Relaxation rate of a kinetically constrained spin chain

In equilibrium the sites of an infinite chain independently hold 0 or 1, with probabilities 1/2 and 1/2. Site i is redrawn at rate 1 in the surroundings 0·01, 0·11, 1·01, 1·10, 1·11 (the dot is site i), and is frozen otherwise. Bound the generator's gap Δ.

All bounds are rounded outwards (lower ones down, upper ones up). The percentage width comes from the printed bounds.

Minus the generator is H = Σhᵢ, where hᵢ = g(1 − average over site i), and the rate g depends on the context, which is written with a dot for that site. A site with 11 on its right is always mobile, so that string can spread to free any site, and only constants are invariant.

On 2 free sites (in parentheses) between fixed ones, the nonzero blocks of H are
0(00,01)01 (and 2 more with this spectrum): [[1,−1], [−1,1]]/2, eigenvalues 0, 1
0(00,01,10,11)10 (and 2 more with this spectrum): [[1,0,−1,0], [0,1,0,−1], [−1,0,2,−1], [0,−1,−1,2]]/2, characteristic polynomial x(x − 1)(2x² − 4x + 1), eigenvalues 0, (2 − √2)/2, 1, (2 + √2)/2
0(00,01,10,11)11 (and 1 more with this spectrum): [[2,−1,−1,0], [−1,2,0,−1], [−1,0,2,−1], [0,−1,−1,2]]/2, eigenvalues 0, 1 (×2), 2

On 3 free sites, the slowest blocks of H are
0(000,001,010,011,100,101,110,111)01: [[1,−1,0,0,0,0,0,0], [−1,2,0,0,0,−1,0,0], [0,0,1,−1,0,0,0,0], [0,0,−1,2,0,0,0,−1], [0,0,0,0,1,−1,0,0], [0,−1,0,0,−1,3,0,−1], [0,0,0,0,0,0,1,−1], [0,0,0,−1,0,−1,−1,3]]/2, characteristic polynomial x(x − 1)(2x² − 4x + 1)(8x⁴ − 32x³ + 36x² − 12x + 1), eigenvalues 0, 0.125, (2 − √2)/2, 0.364, 1, …
1(000,001,010,011,100,101,110,111)01: [[1,−1,0,0,0,0,0,0], [−1,2,0,0,0,−1,0,0], [0,0,2,−1,0,0,−1,0], [0,0,−1,2,0,0,0,−1], [0,0,0,0,1,−1,0,0], [0,−1,0,0,−1,3,0,−1], [0,0,−1,0,0,0,2,−1], [0,0,0,−1,0,−1,−1,3]]/2, characteristic polynomial x(x − 1)²(4x² − 8x + 1)(4x³ − 16x² + 17x − 4), eigenvalues 0, (2 − √3)/2, 0.329, 1 (×2), 1.26, …

Upper bounds. A test function Σₓe^(ikx)uₓ gives Δ ≤ f/S, its Dirichlet form over its variance, per site. Below, [w] is 1 where the string w occurs and 0 elsewhere. For u = [000000] at k = 0, f sums probability × rate × |change|² over one direction of each move that contributes: 00000(1→0)01 1/256 × 1/2 × 4; 00000(1→0)11 1/256 × 1/2 × 1; 10000(1→0)01 1/256 × 1/2 × 1. S is the Fourier sum of the covariances at all distances. The best few distinct bounds from each length of string, with k the best multiple of π/2 or π/3 for each u:
u | mean | covariance at distance 0, 1, … | k | S | f | Δ ≤
[0] | 1/2 | 1/4 | 0 | 1/4 | 5/32 | 5/8
[00] | 1/4 | 3/16, 1/16 | 0 | 5/16 | 3/16 | 3/5
[01] | 1/4 | 3/16, −1/16 | π | 5/16 | 7/32 | 7/10
[000] | 1/8 | 7/64, 3/64, 1/64 | 0 | 15/64 | 3/32 | 2/5
[100] | 1/8 | 7/64, −1/64, −1/64 | π/2 | 9/64 | 1/16 | 4/9
[0000] | 1/16 | 15/256, 7/256, 3/256, 1/256 | 0 | 37/256 | 3/64 | 12/37
[00000] | 1/32 | 31/1024, 15/1024, 7/1024, 3/1024, … | 0 | 83/1024 | 3/128 | 24/83
[000000] | 1/64 | 63/4096, 31/4096, 15/4096, 7/4096, … | 0 | 177/4096 | 3/256 | 16/59
Optimizing u on 2, 3, 7, 9 sites (2, 4, 64, 256 parameters, 0.3 s) gives Δ ≤ 0.559, 0.318, 0.176, 0.155 at k = 0.

Lower bounds. Let εₘ be the least nonzero level of m consecutive terms with the worst fixed boundary. Terms more than 2 apart commute, so their products are ≥ 0, and ‖h‖ ≤ 1. Squaring the block and adding its translates, as Knabe did, then gives Δ ≥ (mεₘ − 2²)/(m − 2), which no length below makes positive. More flexibly, a semidefinite program makes Σᵢⱼhᵢhⱼ/(m − |i − j|) − γΣhᵢ/m + Y⊗1 − 1⊗Y ≥ 0 on the block, where Y acts on the excited states of m − 1 terms, within each class of strings that they connect. Over all translates Y cancels and only distant products are missing, so H² ≥ γH and Δ ≥ γ.
m | largest matrix | εₘ ≥ | that boundary | unknowns in Y | γ | seconds
3 | 8 | 0.1254 | 0…01 | 33 | fails (≈ −0.43) | 0.02
4 | 16 | 0.0718 | 0…01 | 181 | fails (≈ −0.14) | 0.04
5 | 32 | 0.1236 | 0…01 | 789 | 0.0714 | 0.3
6 | 64 | 0.0970 | 0…01 | 3285 | 0.0864 | 9
7 | 128 | 0.1211 | 0…01 | – | not run | 0.04
8 | 256 | 0.1069 | 0…01 | – | not run | 0.2

What mattered at m = 5. Each version of that inequality is limited by a worst block state (uncertified), whose products at distance 0, 1, … add up to about the best γ, in units of its energy. With Y = 0 it has 28, 18, 54, ≈0, ≈0% of its energy on successive terms, whereas Y forces equal shares.
version | % of its energy in the leading contexts | products by distance | γ
Y = 0 | 1·10: 54, 0·11: 27, 0·01: 10, 1·01: 7, the rest: 2 | 1.000, −0.417, −0.856, ≈0, ≈0 | none
no products beyond distance 2 | 0·01: 61, 0·11: 14, 1·10: 11, 1·01: 8, the rest: 6 | 1.000, −0.158, −1.066 | none
full | 0·01: 71, 0·11: 13, 1·10: 9, 1·11: 4, the rest: 3 | 1.0000, −0.1361, −0.9358, 0.0904, 0.0530 | 0.0714

So 0.0864 ≤ Δ ≤ 0.155, a width of 44% of the upper bound.